A one-dimensional cluster A₅B with contact forces

The real line holds five bosons A of mass 2 and one particle B of mass 5. H = Σpᵢ²/2mᵢ + Σgᵢⱼδ(xᵢ − xⱼ) over 15 pairs (ħ = 1), where g(AA) = −1 and g(AB) = −1. Is A₅B stable, and where is the bottom E of its spectrum?

Decimal bounds, including those on the margin of stability, are rounded outwards (lower ones down, upper ones up). Percentages come from the printed bounds.

A pair of reduced mass μ has the cusp exp(−κ|x|), with κ = −μg: κ(AA) = 1 × 1 = 1 and κ(AB) = 1 × 10/7 = 10/7. So A₂ is bound at −½ × 1 × 1 = −1/2 and AB is bound at −½ × 10/7 × 1 = −5/7.

Hall–Post: the internal kinetic energy is the sum of the pairs' relative ones with weights (mᵢ + mⱼ)/15, and each weight divides that pair's energy. That gives E ≥ −10 × (1/2)/(4/15) − 5 × (5/7)/(7/15) = −5175/196 ≥ −26.4031.

Barta: E is at least the least Hψ/ψ of any positive ψ. The product ψ of the 15 cusps cancels every δ, and decays in each gap at the rate a = Σκ of the pairs spanning it. With vᵢ = −∂ᵢ ln ψ/mᵢ, the three orderings up to reflection have
ordering | a | v | Hψ/ψ = −Σ½mv² | probability
AAAAAB | 38/7, 62/7, 72/7, 68/7, 50/7 | −19/7, −12/7, −5/7, 2/7, 9/7, 10/7 | −361/49 − 144/49 − 25/49 − 4/49 − 81/49 − 250/49 = −865/49 | 589/2214
AAAABA | 38/7, 62/7, 72/7, 68/7, 38/7 | −19/7, −12/7, −5/7, 2/7, 6/7, 19/7 | −361/49 − 144/49 − 25/49 − 4/49 − 90/49 − 361/49 = −985/49 | 775/2214
AAABAA | 38/7, 62/7, 72/7, 62/7, 38/7 | −19/7, −12/7, −5/7, 2/7, 12/7, 19/7 | −361/49 − 144/49 − 25/49 − 10/49 − 144/49 − 361/49 = −1045/49 | 425/1107
The least value, in AAABAA, proves E ≥ −1045/49 ≥ −21.3266. The probabilities go as 1/Πa, and averaging gives E ≤ −1255/63 ≤ −19.9206.

The v need not be a gradient. Squaring ∂ᵢ + mᵢvᵢ proves E ≥ −max Σ½mv² whenever the separation speeds of two neighbours, before and after their exchange, add up to at least −2g: 2 for AA and 2 for AB. The optimum rounds to this, with v reversed and negated in mirror images.
ordering | v | Σ½mv²
AAAAAB | −2.82, −1.82, −0.82, 0.18, 1.18, 1.63 | 20.00425
AAAABA | −2.74, −1.74, −0.74, 0.26, 0.98, 2.53 | 19.9523
AAABAA | −2.67, −1.67, −0.67, 0.33, 1.61, 2.61 | 20.04315
In AAABAA, for instance, AA has 2 × 1 = 2, AB has 1 + 1 = 2 with AABAAA and BA has 1.28 + 0.72 = 2 with AAAABA. Hence E ≥ −20.04315.

For an upper bound, let the rate in a gap depend freely on the two groups that it separates: a = 5.3 for A–A₄B, 7.8 for B–A₅, 8.8 for A₂–A₃B, 10 for AB–A₄ and 10.3 for A₃–A₂B.
ordering | probability | v | Σ½mv² | contacts Σga
AAAAAB | 0.2413 | −2.65, −1.75, −0.75, 0.15, 1.1, 1.56 | 17.96 | −5.3 − 8.8 − 10.3 − 10 − 7.8 = −42.2
AAAABA | 0.3551 | −2.65, −1.75, −0.75, 0.15, 0.94, 2.65 | 19.90 | −5.3 − 8.8 − 10.3 − 10 − 5.3 = −39.7
AAABAA | 0.4036 | −2.65, −1.75, −0.75, 0.3, 1.75, 2.65 | 20.96 | −5.3 − 8.8 − 10.3 − 8.8 − 5.3 = −38.5
The unrounded entries give E ≤ −19.9588, and sums of 3, 8 and 24 such functions, which lack in–out correlation between identical particles, give −19.9641, −19.9669 and −19.9678 (0.86 s).

Against E ≤ −19.9678, relative gaps are 32% for Hall–Post, 6.8% for Barta and 0.17% for the unrounded v, whose bound is −20.0021 (20 ms). Uncertified, the optimum's multipliers (and the trial state) give probability 0.422 (0.406) to AAABAA, 0.357 (0.354) to AAAABA and 0.221 (0.240) to AAAAAB, while ⟨δ⟩ is 2.51 (2.49) for AA and 2.99 (3.00) for AB.

The same bound on the fragments gives thresholds of at least −11.7170 for A + A₄B, −10 for B + A₅, at least −6.5738 for A₂ + A₃B, −40/7 for AB + A₄ and at least −4.5728 for A₃ + A₂B. So A₅B is stable, by at least 8.2508, or about 41% of |E|.